The equation of state of the extended Hubbard model on a chain with four-rings, pentagons and three sites per cell

Spin-½ electrons move on an infinite one-dimensional lattice with sites A, B and C in each cell. Each cell's bonds, with the far end's cell offset in brackets, are of four types:
  α: A–C
  β: B–C, A–B(1)
  γ: B–B(1)
  δ: C–A(1)
Coordination numbers are 3 for A and C, and 4 for B.

  H = Σ_bonds [−t T_ij + V n_i n_j] + Σ_sites U d_i,

with T_ij = Σ_σ (c†_iσ c_jσ + h.c.), n_i = n_i↑ + n_i↓ and d_i = n_i↑ n_i↓. Here t = 1, V = −0.5 and U = 1. Let e(n) be the ground-state energy per site at n electrons per site. What do bounds on it prove about the chemical potential, the charge gap at n = 1/3 and phase separation?

Bounds are rounded outwards (lower ones down, upper ones up), the lines' intercepts down, trial values Φ up and the exact e(2) in the safe direction. Percentages come from the printed numbers.

Lower bounds come from Anderson's argument. In a symmetry-averaged state equivalent terms have equal means, so one cell of H − μ Σ n_i has the same mean as any cluster operator h with the same total coefficient for each type of term. That mean is at least the lowest level of h over all particle numbers, or the sum of these if several clusters share h. The equivalent sites are A ~ C. The coefficients are optimized on the sites A0 B0 C0 B1 (I) and A0 C0 A1 B1 (II), and then on A0 C0 A1 B1 C1 A2 B2 C2, there with T_ij and S_i·S_j allowed on further pairs (S_i the spin at i), in 6 s a point. Sites are named by position, so B1 is site B of cell 1. Upper bounds are from matrix-product states of bond dimension up to 56. The gap between the two is given relative to the energy that the upper bound gains over uncorrelated sites, filled at random so as to minimize just the on-site terms.

At n = 1/3, with sites numbered from 1 as listed, the coefficients on four sites, at μ = −3.52, round to
  h on I = −0.23 T_13 − 1.57(T_14 + T_23)/2 − T_24 + 0.52(d_1 + d_3)/2 + 0.84(d_2 + d_4)/2 − 0.29 n_1 n_3 − 0.89(n_1 n_4 + n_2 n_3)/2 − 0.5 n_2 n_4 + 2.84(n_1 + n_3)/2 + 3.24(n_2 + n_4)/2.
  h on II = −0.77 T_12 − 0.43 T_14 − T_23 + 0.41 d_1 + 0.64 d_2 + 0.43 d_3 + 0.16 d_4 − 0.21 n_1 n_2 − 0.11 n_1 n_4 − 0.5 n_2 n_3 + 1.38 n_1 + 1.8 n_2 + 1.02 n_3 + 0.28 n_4.
With 0, 1, 2, … electrons the lowest levels are about 0.000, 0.07, −0.002, 0.85, 1.55, 2.52, 3.35, 5.14, 6.80 on I; 0.000, −0.001, −0.002, 0.28, 0.60, 1.72, 2.93, 5.11, 7.32 on II. The proved minima give e ≥ [−0.0019 − 0.0022 − 3.52]/3 ≥ −1.175.

The table's other lower bounds, including all those on 8 sites, come from separate certificates that are not shown. Unless stated otherwise, what follows uses the better lower bound in each row. Each certificate holds at every density, as a line of slope μ below e(n).
n | lower bound, 4 sites | lower bound, 8 sites | upper bound | uncorrelated sites | gap | the better bound's line
1/6 | −0.588 | −0.580 | −0.546 | −0.023 | 6.5% | −0.001 − 3.478n
1/3 | −1.175 | −1.063 | −0.964 | −0.093 | 11% | −0.454 − 1.827n
1/2 | −1.721 | −1.354 | −1.226 | −0.208 | 13% | −0.517 − 1.675n
2/3 | −1.985 | −1.629 | −1.458 | −0.370 | 16% | −0.543 − 1.629n
5/6 | −2.241 | −1.898 | −1.707 | −0.579 | 17% | −0.566 − 1.599n
1 | −2.482 | −2.159 | −1.978 | −0.833 | 16% | −0.654 − 1.505n
4/3 | −2.800 | −2.532 | −2.513 | −1.148 | 1.4% | −2.928 + 0.297n
5/3 | −2.703 | −2.433 | −2.381 | −1.648 | 7.1% | −2.928 + 0.297n
11/6 | −2.519 | −2.383 | −2.355 | −1.968 | 7.2% | −2.928 + 0.297n
Exactly, e(0) = 0 and e(2) = −7/3.

Since e is convex, its slopes on either side of n lie between those of any chords to a lower and a higher density. The best chords give:
  n = 1/6: μ ≥ (−0.580 − 0)/(1/6) ≥ −3.48 and μ ≤ (−0.964 + 0.580)/(1/6) ≤ −2.30
  n = 1/3: μ ≥ (−1.063 + 0.546)/(1/6) ≥ −3.11 and μ ≤ (−2.513 + 1.063) ≤ −1.45
  n = 1/2: μ ≥ (−1.354 + 0.964)/(1/6) ≥ −2.34 and μ ≤ (−2.513 + 1.354)/(5/6) ≤ −1.39
  n = 2/3: μ ≥ (−1.629 + 0.964)/(1/3) ≥ −2.00 and μ ≤ (−2.513 + 1.629)/(2/3) ≤ −1.32
  n = 5/6: μ ≥ (−1.898 + 0.964)/0.5 ≥ −1.87 and μ ≤ (−2.513 + 1.898)/0.5 ≤ −1.23
  n = 1: μ ≥ (−2.159 + 0.964)/(2/3) ≥ −1.80 and μ ≤ (−2.513 + 2.159)/(1/3) ≤ −1.06
  n = 4/3: μ ≥ (−2.532 + 1.226)/(5/6) ≥ −1.57 and μ ≤ (−2.333 + 2.532)/(2/3) ≤ 0.30
  n = 5/3: μ ≥ (−2.433 + 2.513)/(1/3) ≥ 0.24 and μ ≤ (−2.333 + 2.433)/(1/3) ≤ 0.30
  n = 11/6: μ ≥ (−2.383 + 2.513)/0.5 ≥ 0.26 and μ ≤ (−2.333 + 2.383)/(1/6) ≤ 0.30
The charge gap at n = 1/3, the jump of the slope, is at most −1.45 + 3.11 = 1.66. Chords cannot show that it is positive.

If two densities coexist, e is linear between them. That rules out these pairs, and any that enclose them:
  0 and 1/3: mixed with weights 1/2 and 1/2, they have energy at least −0.532, but e(1/6) ≤ −0.546;
  1/6 and 2/3: mixed with weights 2/3 and 1/3, they have energy at least −0.930, but e(1/3) ≤ −0.964;
  1 and 5/3: mixed with weights 1/2 and 1/2, they have energy at least −2.296, but e(4/3) ≤ −2.513.

At a given μ the density minimizes e − μn. A line a + sn and a trial value Φ of e − μn then require a + (s − μ)n ≤ Φ.
  At μ = −2.7 the state with n = 1/6 reaches −0.096, so n ≥ (−0.096 + 0.001)/(−3.478 + 2.7) ≥ 0.12 and n ≤ (−0.096 + 0.454)/(−1.827 + 2.7) ≤ 0.42.
  At μ = −2 the state with n = 1/3 reaches −0.297, so n ≥ (−0.297 + 0.001)/(−3.478 + 2) ≥ 0.20 and n ≤ (−0.297 + 0.543)/(−1.629 + 2) ≤ 0.67.
  At μ = −1.2 the state with n = 4/3 reaches −0.913, so n ≥ (−0.913 + 0.566)/(−1.599 + 1.2) ≥ 0.86 and n ≤ (−0.913 + 2.928)/(0.297 + 1.2) ≤ 1.35.
  At μ = −0.5 the state with n = 4/3 reaches −1.846, so n ≥ (−1.846 + 0.654)/(−1.505 + 0.5) ≥ 1.18 and n ≤ (−1.846 + 2.928)/(0.297 + 0.5) ≤ 1.36.